Quantum Max Cut on a graph with 9 vertices and 18 edges

On 9 qubits, hᵢⱼ = (1 − SWAPᵢⱼ)/2 projects on a singlet. Bound the top eigenvalue λ of Σ hᵢⱼ over the 18 edges 1–2, 1–3, 1–4, 2–3, 2–4, 2–5, 3–4, 3–5, 4–5, 5–6, 5–7, 5–9, 6–7, 6–8, 6–9, 7–8, 7–9, 8–9.

Bounds are rounded outwards (lower ones down, upper ones up). Percentages come from the printed bounds, and the share of λ that the matching achieves is rounded down.

Any state's score bounds λ from below. A maximum cut, {1,4,5,8,9} | {2,3,6,7}, misses 1–4, 2–3, 4–5, 5–9, 6–7, 8–9, and scores 12/2 as a product state. Singlets on the matching 1–4, 2–5, 6–8, 7–9 leave 1/4 on the other edges, and score 4 + 14/4 = 7.5.

From above, a star of d edges has Σh ≤ (d+1)/2, so the positive parts of 2⟨h⟩ − 1 form a fractional matching. Its dual, yᵢ + yⱼ ≥ 1 with y = 1/2 on every vertex, gives λ ≤ (18 + 4.5)/2 = 11.25.

Squares of Hermitian operators are nonnegative, and expand by h² = h and {hᵢⱼ, hᵢₖ} = (hᵢⱼ + hᵢₖ − hⱼₖ)/2. Images are under the 72 symmetries generated by (3 4), (7 9), (6 7), (2 3) and (1 8)(2 6)(3 7)(4 9).
  (5 − 3(h₁₂ + h₁₃ + h₁₄))² = 25 − 12(h₁₂ + h₁₃ + h₁₄) − 4.5(h₂₃ + h₂₄ + h₃₄), weight 3, 2 images
  (10 − 6(h₁₂ + h₂₃ + h₂₄) − 5h₂₅)² = 100 − 33(h₁₂ + h₂₃ + h₂₄) − 30h₂₅ − 18(h₁₃ + h₁₄ + h₃₄) − 15(h₁₅ + h₃₅ + h₄₅), weight 1, 6 images
  (3 − (h₂₅ + h₃₅ + h₄₅ + h₅₆ + h₅₇ + h₅₉))² ≤ 9 − 2.5(h₂₅ + h₃₅ + h₄₅ + h₅₆ + h₅₇ + h₅₉) − 0.5(h₂₃ + h₂₄ + h₃₄ + h₆₇ + h₆₉ + h₇₉) (non-edges dropped), weight 18
The weighted sum is ≥ 0, with constant 2×3×25 + 6×100 + 18×9 = 912. Dropping non-edges, each coefficient of −h should reach 105:
  1–2, 1–3, 1–4, 6–8, 7–8, 8–9: 3×12 + 33 + 2×18 = 105
  2–3, 2–4, 3–4, 6–7, 6–9, 7–9: 3×4.5 + 2×33 + 18 + 18×0.5 = 106.5
  2–5, 3–5, 4–5, 5–6, 5–7, 5–9: 30 + 2×15 + 18×2.5 = 105
So λ ≤ 912/105 < 8.6858.

Diagonalization certifies 7.92788 ≤ λ ≤ 7.92789. Measured from the lower end, the stars are 42% off and these squares 9.6%. At level k of a hierarchy, a semidefinite program finds the best sum of squares of degree-k polynomials in Paulis or swaps:
  Pauli level 1 (7 moments): λ ≤ 9.7501, 23% off
  swap level 1 (34 moments): λ ≤ 8.2610, 4.2% off
  Pauli level 2 (34 moments): λ ≤ 8.1766, 3.1% off
  swap level 1 plus products of two edges (66 moments, 0.1 s): λ ≤ 7.92789, <0.001% off

Uncertified ⟨h⟩ at swap level 1 (in brackets, one of several top eigenstates, symmetrized), for one edge of each symmetry class: 0.49 (0.44) on 1–2, 0.45 (0.50) on 2–3, 0.44 (0.38) on 2–5. The relaxation puts 12.271 on the 36 pairs within {1…9}, where a total spin ≥ 1/2 allows (9 − 1)(9 + 3)/8 = 12. That constraint alone gives 8.1972, closing 19% of the gap. Summed before rounding, the relaxation puts 4.130 on 1–2, 1–3, 1–4, 2–3, 2–4, 2–5, 3–4, 3–5, 4–5, whose top eigenvalue is ≈ 4.000. That constraint with its symmetry images gives 8.0001, closing 78% of the gap.

Total spin 9/2 scores 0. For each lower total spin S, the top eigenvalue, and its bound from swap level 1 with ⟨hS²⟩ = S(S+1)⟨h⟩ imposed:
  S = 7/2, irrep [8,1], dimension 9 − 1 = 8: x/2 ≈ 3.651, where x² − 11x + 27 = 0; bound 3.652
  S = 5/2, irrep [7,2], dimension 36 − 9 = 27: x/2 ≈ 5.664, where x³ − 18x² + 83x − 84 = 0; bound 5.838
  S = 3/2, irrep [6,3], dimension 84 − 36 = 48: x/2 ≈ 7.403, where x⁴ − 36x³ + 457x² − 2428x + 4557 = 0; bound 7.463
  S = 1/2, irrep [5,4], dimension 126 − 84 = 42: x/2 ≈ 7.928, where x³ − 40x² + 527x − 2286 = 0; bound 8.166
Only S = 1/2 has a bound reaching λ.

By the printed squares alone, the matching achieves 7.5/8.6858 ≥ 86.3% of λ.